An image state above a dielectric film

A film of thickness d = 2 and permittivity 3 lies on a substrate of permittivity 9, so v = 0.125/z + 0.09375Σ (−0.25)ⁿ⁻¹/(z + 2n) over n ≥ 1. In atomic units H = −½ d²/dz² + V on the continuum z > 0, with a hard wall at 0 and V = −v. Enclose E, the lowest level.

Bounds are rounded outwards (lower ones down, upper ones up), and coefficients so as to raise the parabola. Gaps and percentages come from the printed numbers.

Near 0, v ≈ 0.125/z + 0.04184, and far out v ≈ 0.2/z − 0.12/z². Since V ≥ −0.2/z, the Coulomb level with no nodes, n = 1, gives E ≥ −0.2²/(2·1²) = −1/50. V is concave in z², so it lies below the parabola −0.02353 + 0.00005292z² that touches at z = 12. Its frequency is ω = √0.00010584, so E ≤ −0.02353 + 1.5ω ≤ −0.00809.

The positive function ψ = z (z + 2.3)^(0.1219) exp(−0.178z) has
  Hψ/ψ = V − 0.015842 + 0.125/z + 0.0746982/(z + 2.3) + 0.053520195/(z + 2.3)².
Interval arithmetic shows that this exceeds −0.016 everywhere, so by Barta's theorem E does too.
Some values, each from the unrounded v:
z | z·v | V | parabola | Hψ/ψ
0.3 | 0.136 | −0.453 | −0.0235 | −0.0153
0.9 | 0.150 | −0.167 | −0.0235 | −0.0155
2 | 0.165 | −0.0826 | −0.0233 | −0.0157
4 | 0.178 | −0.0444 | −0.0227 | −0.0158
7 | 0.186 | −0.0265 | −0.0209 | −0.0158
9 | 0.188 | −0.0209 | −0.0192 | −0.0159
10 | 0.189 | −0.0189 | −0.0182 | −0.0159
20 | 0.194 | −0.00972 | −0.00236 | −0.0159
40 | 0.197 | −0.00493 | 0.0611 | −0.0158

Temple's E ≥ ⟨H⟩ − variance/(ρ − ⟨H⟩) needs a floor ρ under all but one level. Counting nodes in a staircase below V gives ρ = −0.0046. The trial φ = z (1 + 0.105z)exp(−0.23z) has Hφ = z (0.008725 − 0.00277725z)exp(−0.23z) + (V + 0.125/z)φ, so ⟨H⟩ ≈ 0.01470 − 0.03048 = −0.01578, the first term being kinetic, with variance 1.77e-6. Subtracting 1.77e-6/0.0112 gives E ≥ −0.01594.

Lehmann's and Ritz's bounds from z (1 + (α − 0.125)z)exp(−αz), with a geometric sequence of α chosen afresh in each row. The moments (uncertified) are Ritz's, and the variance is that of the mixture with the highest Temple bound. Gaps are relative to the binding at the best upper bound.
functions | first α | ratio | ⟨z⟩ | ⟨v⟩ | variance | lower | upper | gap/binding | seconds, given the α
1 | 0.23 | – | 8.42 | 0.0305 | 1.8e-6 | −0.01594 | −0.01577 | 0.011 | 0.01
2 | 0.2 | 2 | 8.98 | 0.0294 | 5.6e-8 | −0.0158390 | −0.0158340 | 3.2e-4 | 0.01
3 | 0.2 | 2 | 8.97 | 0.0294 | 3.5e-8 | −0.0158364 | −0.0158340 | 1.5e-4 | 0.02
5 | 0.2 | 1.5 | 8.94 | 0.0294 | 3.7e-9 | −0.01583452 | −0.01583438 | 8.8e-6 | 0.02
8 | 0.09 | 1.5 | 8.95 | 0.0294 | 1.6e-11 | −0.01583448889 | −0.01583448818 | 4.5e-8 | 0.03

So −0.01583448889 ≤ E ≤ −0.01583448818. Half of the variance comes from z < 5.8 with one function, and from z < 37 with 8. Relative to the binding energy, the earlier lower bounds fall short of the best upper one by 26% (Coulomb) and 1.0% (Barta). The state is bound by about 431 meV, 0.47 nm above the wall on average.

Varying d:
d | parabola | lower | upper
0.7 | −0.00857 | −0.017852 | −0.017851
1.4 | −0.0083 | −0.016607 | −0.016606
2 | −0.00809 | −0.015835 | −0.015834
2.8 | −0.00785 | −0.015045 | −0.015044
5.6 | −0.00719 | −0.013330 | −0.013329